Ising model on the star lattice, with J₁, J₂, J₃ and J₆

The infinite star lattice has sites (0,−5), (−5,0), (5,0), (3,1), (1,3), (0,5), repeated with periods (4,4) and (−4,8), with metric R² = x² + xy + y². Each site has a spin σ = ±1, and H = Σ J σᵢσⱼ, counting each pair once, with couplings labelled by symmetry class.

class | R² | example | pairs per site
1 | 3 | (5,0) to (3,1) | 1
2 | 4 | (3,1) to (1,3) | 1/2
3 | 13 | (5,0) to (1,3) | 2
6 | 28 | (5,0) to (−1,4) | 1

Bound the ground-state energy per site, E₀, for (J₁, J₂, J₃, J₆) = (3, −1, 1, 3), (4, 3, 2, −1), (4, −4, −1, 1), (8, −7, −3, 1) and (12, 9, 4, −1).

With spatial averages C = ⟨σᵢσⱼ⟩, the energy per site is E = J₁C₁ + (1/2)J₂C₂ + 2J₃C₃ + J₆C₆. An inequality that holds in every state of a small cluster can be averaged over all the cluster's symmetry images. That makes it a linear constraint on these moments in any configuration, periodic or not. Below, a, b, c, … are the values on a cluster's sites, in order, and brackets give the classes of their pairs. Each step adds a constraint that the last optimum violates, and minimizes E again. The steps were picked from a wider search, with the final certificate known.

For (3, −1, 1, 3), E = 3C₁ − (1/2)C₂ + 2C₃ + 3C₆. Term by term, E ≥ −17/2 at the moments (C₁, C₂, C₃, C₆) = (−1, 1, −1, −1).
On the triangle a (5,0), b (3,1), c (−1,4) [ab in class 1; bc in 3; ac in 6], ⟨(a+b+c)²⟩ = 3 + 2C₁ + 2C₃ + 2C₆ ≥ 1, as the sum is odd, so L₁ = 1 + C₁ + C₃ + C₆ ≥ 0. It was −2 at the last optimum; now linear programming gives E ≥ −9/2 at (−1, 1, 1, −1).
On the triangle a (5,0), b (3,1), c (1,3) [ab in 1; bc in 2; ac in 3], (a+b−c)² ≥ 1 gives L₂ = 1 + C₁ − C₂ − C₃ ≥ 0. It was −2; now E ≥ −7/2 at (−1, −1, 1, −1).
The certificate is E + 7/2 = (5/2)L₁ + (1/2)L₂ + (1/2)(1 + C₆), in which no term is negative. From above, a search of periodic cells suggests σ = −1 only at (0,−5), (−1,−3), (−3,−1), (−5,0), (5,0), (7,0), (3,1), (8,1), (1,3), (0,5), (0,7), (1,8), with periods (8,8), (−8,16) (24-site cell). Per cell 12 of 24, 0 of 12, 24 of 48 and 24 of 24 pairs are antiparallel, and the moments are (0, 1, 0, −1), so E₀ = −7/2.
Relative to the ordering energy (a uniformly random configuration’s energy minus this one’s), 7/2, the gap went 143%, 29%, 0, and dropping one constraint reopens it to 143% (L₁) or 29% (L₂). The simpler choice of σ = −1 only where x + y ≡ 0, 5, 7 mod 8 (12-site cell) has moments (−1/3, 1, −1/3, −1/3), so the certificate's nonzero term is 1 + C₆ = 2/3, and it lies (1/2)·(2/3) = 1/3 above the lower bound.

For (4, 3, 2, −1), E = 4C₁ + (3/2)C₂ + 4C₃ − C₆. With L₁ and L₂, E ≥ −21/2 at (−1, −1, −1, 1).
On (4,−1), (5,0), (1,3) [ab in 1; ac, bc in 3], (a+b+c)² ≥ 1 gives L₃ = 1 + C₁ + 2C₃ ≥ 0. It was −2; now E ≥ −13/2 at (−1, −1, 0, 1).
On the sites of L₂, (a+b+c)² ≥ 1 gives L₄ = 1 + C₁ + C₂ + C₃ ≥ 0. It was −1; now E ≥ −5 at (−1, 0, 0, 1).
On (4,−1), (5,0), (3,1) [all pairs in class 1], (a+b+c)² ≥ 1 gives L₅ = 1 + 3C₁ ≥ 0. It was −2; now E ≥ −25/6 at (−1/3, −1/3, −1/3, 1).
On a (4,−1), b (5,0), c (7,0), d (3,1), e (8,1), f (1,3), g (8,3), k (0,5), l (0,7), add these lines, whose means follow the arrows:
  3bd + 2(ab + ad) → 7C₁
  2(bc + df) → 4C₂
  2(ac + af + bf + cd) → 8C₃
  −(ae + ak) → −2C₆
  2cf − (bg + dl) → 0, in a further class 5, with R² = 27
  ek − gl → 0, in a further class 8′, with R² = 48
Over 2⁹ states the least sum is −7, so L₆ = 7 + 7C₁ + 4C₂ + 8C₃ − 2C₆ ≥ 0. It was −4/3; now E ≥ −11/3 at (−1/3, 0, −1/3, 1).
On the sites of L₆, add:
  2(ab + ad + bd) → 6C₁
  2(bc + df) → 4C₂
  3(ac + af) + 2(bf + cd) → 10C₃
  −3(ae + ak) → −6C₆
  2cf − (bg + dl) → 0, in class 5
  bl + dg − (ck + ef) → 0, in a further class 7, with R² = 39
  2ek − 2gl → 0, in class 8′
Over 2⁹ states the least sum is −10, so L₇ = 5 + 3C₁ + 2C₂ + 5C₃ − 3C₆ ≥ 0. It was −2/3; now E ≥ −43/12 at (−1/3, −1/6, −1/3, 2/3).
The certificate is E + 43/12 = (7/16)L₃ + (1/3)L₅ + (5/16)L₆ + (1/8)L₇. Take σ = −1 only at (0,−5), (5,−5), (−9,−4), (13,−4), (−1,−3), (4,−3), (−8,−1), (9,−1), (−7,0), (7,0), (−4,1), (3,1), (−4,3), (1,3), (−1,4), (11,4), (7,5), (12,5), (5,7), (12,7), (−9,8), (1,8), (−8,9), (−1,9), with periods (20,−16), (4,16) (48-site cell). Per cell 32 of 48, 14 of 24, 64 of 96 and 8 of 48 pairs are antiparallel, which matches the optimum, so E₀ = −43/12.
Relative to the ordering energy, 43/12, the gap went 193%, 81%, 40%, 16%, 2.3%, 0, and dropping one constraint reopens it to 16% (L₃), 13% (L₅), 3.9% (L₆) or 2.3% (L₇). For general couplings the multipliers are (16J₃ + 4J₆ − 7J₂)/16 on L₃, (2J₁ − J₂ − 2J₃ − J₆)/6 on L₅, (3J₂ + 4J₆)/16 on L₆ and (−J₂ − 4J₆)/8 on L₇. Varying J₂ alone, the proof holds for 4/3 ≤ J₂ ≤ 4. Below 4/3 the structure is beaten by σ = −1 only where 5x + y ≡ 1, 4, 8, 11, 13, 23 mod 24 (12-site cell), with moments (−1/3, 1/3, −1/3, 1). Above 4 it is beaten by σ = −1 only where 4x − y ≡ 1, 5, 7, 11, 16, 19, 23, 28, 32, 37, 41, 44 mod 48 (24-site cell), with moments (−1/3, −1/3, −1/3, 1/3).

For (4, −4, −1, 1), E = 4C₁ − 2C₂ − 2C₃ + C₆. With L₁ to L₇, E ≥ −11/3 at (−1/3, 1/3, 1/3, −1).
On the sites of L₆, add:
  2(ab + ad + bd) → 6C₁
  −2(bc + df) → −4C₂
  −2(bf + cd) − 3(ac + af) → −10C₃
  3(ae + ak) → 6C₆
  2cf − (bg + dl) → 0, in class 5
  bl + dg − (ck + ef) → 0, in class 7
  2ek − 2gl → 0, in class 8′
Over 2⁹ states the least sum is −10, so L₈ = 5 + 3C₁ − 2C₂ − 5C₃ + 3C₆ ≥ 0. It was −4/3; now E ≥ −31/9 at (−1/3, 5/9, 1/9, −7/9).
The certificate is E + 31/9 = (1/2)L₁ + (5/3)L₂ + (4/9)L₅ + (1/6)L₈. Take σ = −1 only where x + y ≡ 0, 1, 3, 5, 7, 8, 11, 16, 21 mod 24 (36-site cell). Per cell 24 of 36, 4 of 18, 32 of 72 and 32 of 36 pairs are antiparallel, which matches the optimum, so E₀ = −31/9.
Relative to the ordering energy, 31/9, the gap went 6.5%, 0, and dropping one constraint reopens it to 6.5% (L₁), 26% (L₂), 26% (L₅) or 6.5% (L₈). As C₆ = −7/9 + (1/2)L₁ − (1/3)L₂ − (2/9)L₅ + (1/6)L₈, any configuration within ε of E₀ has −7/9 − (1/2)ε ≤ C₆ ≤ −7/9 + ε.

For (8, −7, −3, 1), E = 8C₁ − (7/2)C₂ − 6C₃ + C₆. With L₁ to L₈, E ≥ −133/18 at (−1/3, −1/3, 1, 1/9).
On the sites of L₃, (a+b−c)² ≥ 1 gives L₉ = 1 + C₁ − 2C₃ ≥ 0. It was −4/3; now E ≥ −115/18 at (−1/3, 1/3, 1/3, −5/9).
On the sites of L₆, add:
  3bd + 2(ab + ad) → 7C₁
  −2(bc + df) → −4C₂
  −2(ac + af + bf + cd) → −8C₃
  ae + ak → 2C₆
  2cf − (bg + dl) → 0, in class 5
  ek − gl → 0, in class 8′
Over 2⁹ states the least sum is −7, so L₁₀ = 7 + 7C₁ − 4C₂ − 8C₃ + 2C₆ ≥ 0. It was −4/9; now E ≥ −37/6 at (−1/3, 1/3, 1/3, −1/3).
The certificate is E + 37/6 = (3/2)L₂ + (11/12)L₅ + (1/4)L₉ + (1/2)L₁₀. Take σ = −1 only where y ≡ 0, 1, 3, 4, 7, 13 mod 16 (24-site cell). Per cell 16 of 24, 4 of 12, 16 of 48 and 16 of 24 pairs are antiparallel, which matches the optimum, so E₀ = −37/6.
Relative to the ordering energy, 37/6, the gap went 20%, 3.6%, 0, and dropping one constraint reopens it to 16% (L₂), 30% (L₅), 5.4% (L₉) or 3.6% (L₁₀). For general couplings the multipliers are (−J₂ − 4J₆)/2 on L₂, (4J₁ + J₂ + 4J₃ − 2J₆)/12 on L₅, (J₂ − 4J₃ − 4J₆)/4 on L₉ and J₆/2 on L₁₀. Varying J₂ alone, the proof holds for −8 ≤ J₂ ≤ −4.

For (12, 9, 4, −1), E = 12C₁ + (9/2)C₂ + 8C₃ − C₆. With L₁ to L₁₀, E ≥ −17/2 at (−1/3, −1/3, −1/3, 1/3).
The certificate is E + 17/2 = (3/4)L₃ + (5/2)L₄ + (7/4)L₅ + (1/2)L₆. Take σ = −1 only where 4x − y ≡ 1, 5, 7, 11, 16, 19, 23, 28, 32, 37, 41, 44 mod 48 (24-site cell). Per cell 16 of 24, 8 of 12, 32 of 48 and 8 of 24 pairs are antiparallel, which matches the optimum, so E₀ = −17/2.
Relative to the ordering energy, 17/2, dropping one constraint reopens the gap to 3.9% (L₃), 13% (L₄), 41% (L₅) or 2.6% (L₆). As C₂ = −1/3 − (1/2)L₃ + L₄ − (1/6)L₅, any configuration within ε of E₀ has −1/3 − (2/3)ε ≤ C₂ ≤ −1/3 + (2/5)ε.

The searches whose results were kept took 0.4 s.